Model of an ion on its first red and second blue sidebands: bounds on ⟨σz⟩

A doublet (σz = ±1, σ₊ = σ₋† = |↑⟩⟨↓|) couples to an untruncated oscillator a. In units of a's quantum,
H = a†a + 0.5σz + 0.6(aσ₊ + a†σ₋) + 0.1(a†²σ₊ + a²σ₋).
Enclose ⟨σz⟩ in the lowest of the states that H connects to |0,↓⟩ (no quanta).

Bounds are rounded outwards (lower ones down, upper ones up), and pivots are rounded down. Widths come from the printed numbers.

aσ₊ annihilates |0,↓⟩, and a†²σ₊ and a†σ₋ alternately generate |0,↓⟩, |2,↑⟩, |3,↓⟩, |5,↑⟩, |6,↓⟩, …. In this chain d(n) = ⟨n|H|n⟩ and β(n) = ⟨n−1|H|n⟩², counting sites from 0.
|3j,↓⟩: d(2j) = 3j − 0.5, β(2j) = 0.36(3j).
|3j+2,↑⟩: d(2j+1) = (3j+2) + 0.5 = 3j + 2.5, β(2j+1) = 0.01(3j+2)(3j+1).
Thus d = −0.5, 2.5, 2.5, 5.5, 5.5, 8.5, 8.5, 11.5, … and β = 0, 0.02, 1.08, 0.2, 2.16, 0.56, 3.24, 1.1, ….

The lowest state is a trial state for H + εσz, whose lowest level therefore obeys E(ε) ≤ E(0) + ε⟨σz⟩. So E(0) is needed from above, and E(±ε) from below. The state ψ = (50, −3, 1) has Σψ² = 2510 and Σdψ² = −1250 + 22.5 + 2.5 = −1225, and the links subtract 2(150√0.02 + 3√1.08) ≥ 48.66, so ⟨H⟩ ≤ (−1225 − 48.66)/2510 ≤ −0.5074. Its own value of σz, (−2500 + 9 − 1)/2510 ≈ −0.993, is no bound.

For ε = 0.05, d(2j) = 3j − 0.55 and d(2j+1) = 3j + 2.55. For any weight q > 0, a link can lower the energy by at most qψ(n)² + (β/q)ψ(n−1)², by a completed square. So H ≥ diag R, with R(n) = d(n) − q(n) − β(n+1)/q(n+1) and q(0) = 0. The weights q(2j) = 0.8(3j) and q(2j+1) = 0.8(3j+2) give
R(2j) = 3j − 0.55 − 0.8(3j) − 0.0125(3j+1) = 0.5625j − 0.5625,
R(2j+1) = 3j + 2.55 − 0.8(3j+2) − 0.45 = 0.6j + 0.5.
Beyond site 3, R(n) ≥ R(4) = 0.5625 ≥ x = −0.5574, so there the pivots of H − x, eliminated inwards by p(n) = d(n) − x − β(n+1)/p(n+1), are at least q(n). From q(4) = 4.8, rounding down:
p(3): 6.1074 − 2.16/4.8 → 5.6574
p(2): 3.0074 − 0.2/5.6574 → 2.972
p(1): 3.1074 − 1.08/2.972 → 2.744
p(0): 0.0074 − 0.02/2.744 → 0.0001
All are positive, so E(0.05) ≥ −0.5574.

For ε = −0.05, d(2j) = 3j − 0.45 and d(2j+1) = 3j + 2.45. The same q gives R(2j) = 0.5625j − 0.4625 and R(2j+1) = 0.6j + 0.4. Beyond site 3, R(n) ≥ R(4) = 0.6625 ≥ x = −0.458, and from q(4) = 4.8:
p(3): 5.908 − 2.16/4.8 → 5.458
p(2): 3.008 − 0.2/5.458 → 2.9713
p(1): 2.908 − 1.08/2.9713 → 2.5445
p(0): 0.008 − 0.02/2.5445 → 0.0001
So E(−0.05) ≥ −0.458.

Hence ⟨σz⟩ ≥ (−0.5574 + 0.5074)/0.05 = −1 (which is trivial) and ⟨σz⟩ ≤ (−0.5074 + 0.458)/0.05 = −0.988. With more digits in the energies:
last site kept | ε | lower | upper | width/range of σz
1 | ±0.1 | −1.007 | −0.981 | 0.013
1 | ±0.01 | −1.12 | −0.87 | 0.13
1 | ±0.001 | −2.17 | 0.18 | 1.2
3 | ±0.1 | −0.99471 | −0.99381 | 4.5e-4
3 | ±0.01 | −0.99443 | −0.99415 | 1.4e-4
3 | ±0.001 | −0.9953 | −0.9933 | 0.0010
5 | ±0.1 | −0.99470 | −0.99382 | 4.4e-4
5 | ±0.01 | −0.994336 | −0.994249 | 4.4e-5
5 | ±0.001 | −0.9942978 | −0.9942880 | 4.9e-6

The curvature −E″(0) ≈ 0.0086 adds about 0.0086|ε| to the width at small ε, while errors in the energies are divided by |ε|. From the row with last site 5 and ε = ±0.001, −0.9942978 ≤ ⟨σz⟩ ≤ −0.9942880.